Cutting an acyclic C₁₄H₁₆ dication into fragments: lower bounds in the Hubbard model

The neutral parent is C₁₄H₁₆, with the SMILES [CH2]C([CH2])=CC=CC=C(C=C)C=CC=C. Its 14 carbons, numbered in that order, have one π orbital each, and the 13 bonds are 1–2–3, 4–5–…–10, 11–12–13–14, 2–4 and 8–11. The Hamiltonian is H = −t Σ hᵢⱼ + U Σ nᵢ↑nᵢ↓, where hᵢⱼ = Σσ (c†ᵢσ cⱼσ + h.c.) hops along a bond. Here t = 1 and U = 3, so energies are in units of t.

We bound E₀, the lowest energy of this finite lattice model with 12 π electrons, using interacting pieces of at most five atoms.

Bounds are rounded outwards (lower ones down, upper ones up), unless marked “about”. Gaps and percentages come from the printed numbers.

From above, the best determinant found, with Sᶻ = 1, gives −9.168 and a matrix-product state of bond dimension 200 gives E₀ ≤ −10.642, with a hopping energy of −14.4. For a lower bound, put xᵢ = nᵢ − 1 and qᵢ = xᵢ²/2. Since Σxᵢ = −2, the on-site terms equal 3Σqᵢ − 3, and any multiple μ(Σxᵢ + 2) can be subtracted. If H is cut into pieces, E₀ is at least the sum of their lowest eigenvalues, each taken over all electron numbers N and spins S (Anderson's bound).

Start with the bonds. Each term is shared equally among those of the 13 pieces that contain it. Here μ = −1.8, which leaves a constant of 0.6. Like pieces share a row.

piece | how many | N, S | energy ≥
−h₁₂ + 3q₁ + q₂ + 1.8x₁ + 0.6x₂ | 2 | 2, 0 | −1.363
−h₂₄ + q₂ + 1.5q₄ + 0.6x₂ + 0.9x₄ | 4 | 2, 0 | −1.482
−h₄₅ + 1.5(q₄ + q₅) + 0.9(x₄ + x₅) | 5 | 2, 0 | −1.387
−h₉,₁₀ + 1.5q₉ + 3q₁₀ + 0.9x₉ + 1.8x₁₀ | 2 | 2, 0 | −1.232

So E₀ ≥ 0.6 − 2×1.363 − 4×1.482 − 5×1.387 − 2×1.232 = −17.453. The pieces' ground states disagree: ⟨q₉⟩ is 0.144 in {9, 10} but 0.179 in {8, 9} (the symmetry-averaged trial state has 0.147). Moving a little of a term to the piece where it contributes the higher energy raises the sum.

The next table tunes the shares, then adds a free-electron piece that spans the whole graph (its minimum is −Σ|one-electron levels|), and then lets overlapping pieces trade terms Sᵢ·Sⱼ, xᵢxⱼ and longer hops that cancel in the sum. Each entry has its own tuned μ. A piece that lies inside a larger one is dropped.

pieces | how many | atoms in each | equal | tuned | free piece | trades | gap/hopping energy | seconds
bonds | 13 | 2 | −17.419 | −17.173 | −13.952 | −13.952 | 23% | 2.5
stars (an atom and its neighbours) | 10 | 3–4 | −12.580 | −11.971 | −11.944 | −11.696 | 7.3% | 3.9
connected triples | 14 | 3 | −13.381 | −12.754 | −12.429 | −12.080 | 10% | 4.9
connected sets of four | 15 | 4 | −12.906 | −11.507 | −11.507 | −11.301 | 4.6% | 9.2
bonds with all their neighbours | 9 | 4–5 | −12.622 | −11.294 | −11.294 | −11.129 | 3.4% | 10

For the bonds with all their neighbours, the three steps remove 67%, 0% and 8% of the equal shares' gap. Without the free piece, the tuned bonds do worse than simply dropping U, which gives about −16.40.

Here is a whole certificate on the bonds with all their neighbours, with the shares from the column “tuned” rounded. Here μ = −1, which leaves a constant of −1. Two pieces are left with no terms. A piece's slack is its mean in the trial state less its bound.

piece | copies | N, S | energy ≥ | slack
−(h₁₂ + h₂₃ + h₂₄) − 0.23h₄₅ + 3(q₁ + q₂ + q₃) + 1.76q₄ + 0.12q₅ + x₁ + x₂ + x₃ + 0.5x₄ + 0.14x₅ | 1 | 4, 1 | −2.313 | 0.083
−0.77(h₄₅ + h₆₇) − 0.99h₅₆ + 1.24q₄ + 2.87q₅ + 2.69q₆ + 1.16q₇ + 0.5(x₄ + x₇) + 0.86x₅ + 0.84x₆ | 1 | 4, 0 | −2.132 | 0.165
−0.01h₅₆ − 0.03h₆₇ − 0.02h₇₈ + 0.01(q₅ + q₈) + 0.06q₆ + 0.09q₇ + 0.02(x₆ + x₇) | 1 | 4, 0 | −0.054 | 0.010
−0.2h₆₇ − 0.36h₇₈ − 0.15h₈₉ − 0.22h₈,₁₁ + 0.25q₆ + 0.98q₇ + 0.76q₈ + 0.12q₉ + 0.24q₁₁ + 0.14x₆ + 0.33x₇ + 0.27x₈ + 0.01x₉ + 0.04x₁₁ | 1 | 4, 0 | −0.752 | 0.098
−0.37h₇₈ − 0.69h₈₉ − 0.36h₈,₁₁ − h₉,₁₀ + 0.49q₇ + 1.37q₈ + 2.74q₉ + 3q₁₀ + 0.47q₁₁ + 0.09x₇ + 0.42x₈ + 0.98x₉ + x₁₀ + 0.08x₁₁ | 1 | 4, 0 | −1.939 | 0.124
−0.25h₇₈ − 0.16h₈₉ − 0.42h₈,₁₁ − 0.24h₁₁,₁₂ + 0.28q₇ + 0.86q₈ + 0.14q₉ + 1.1q₁₁ + 0.31q₁₂ + 0.06x₇ + 0.31x₈ + 0.01x₉ + 0.36x₁₁ + 0.16x₁₂ | 1 | 4, 0 | −0.874 | 0.112
−0.76h₁₁,₁₂ − (h₁₂,₁₃ + h₁₃,₁₄) + 1.19q₁₁ + 2.69q₁₂ + 3(q₁₃ + q₁₄) + 0.52x₁₁ + 0.84x₁₂ + x₁₃ + x₁₄ | 1 | 4, 0 | −2.243 | 0.073

So E₀ ≥ −1 − 2.313 − 2.132 − 0.054 − 0.752 − 1.939 − 0.874 − 2.243 = −11.307. The slacks add up to 0.665, which is this certificate's gap, and 25% of that lies in the piece on {4, 5, 6, 7}. The best entry in the table of all the cuts gives −11.129 ≤ E₀ ≤ −10.642.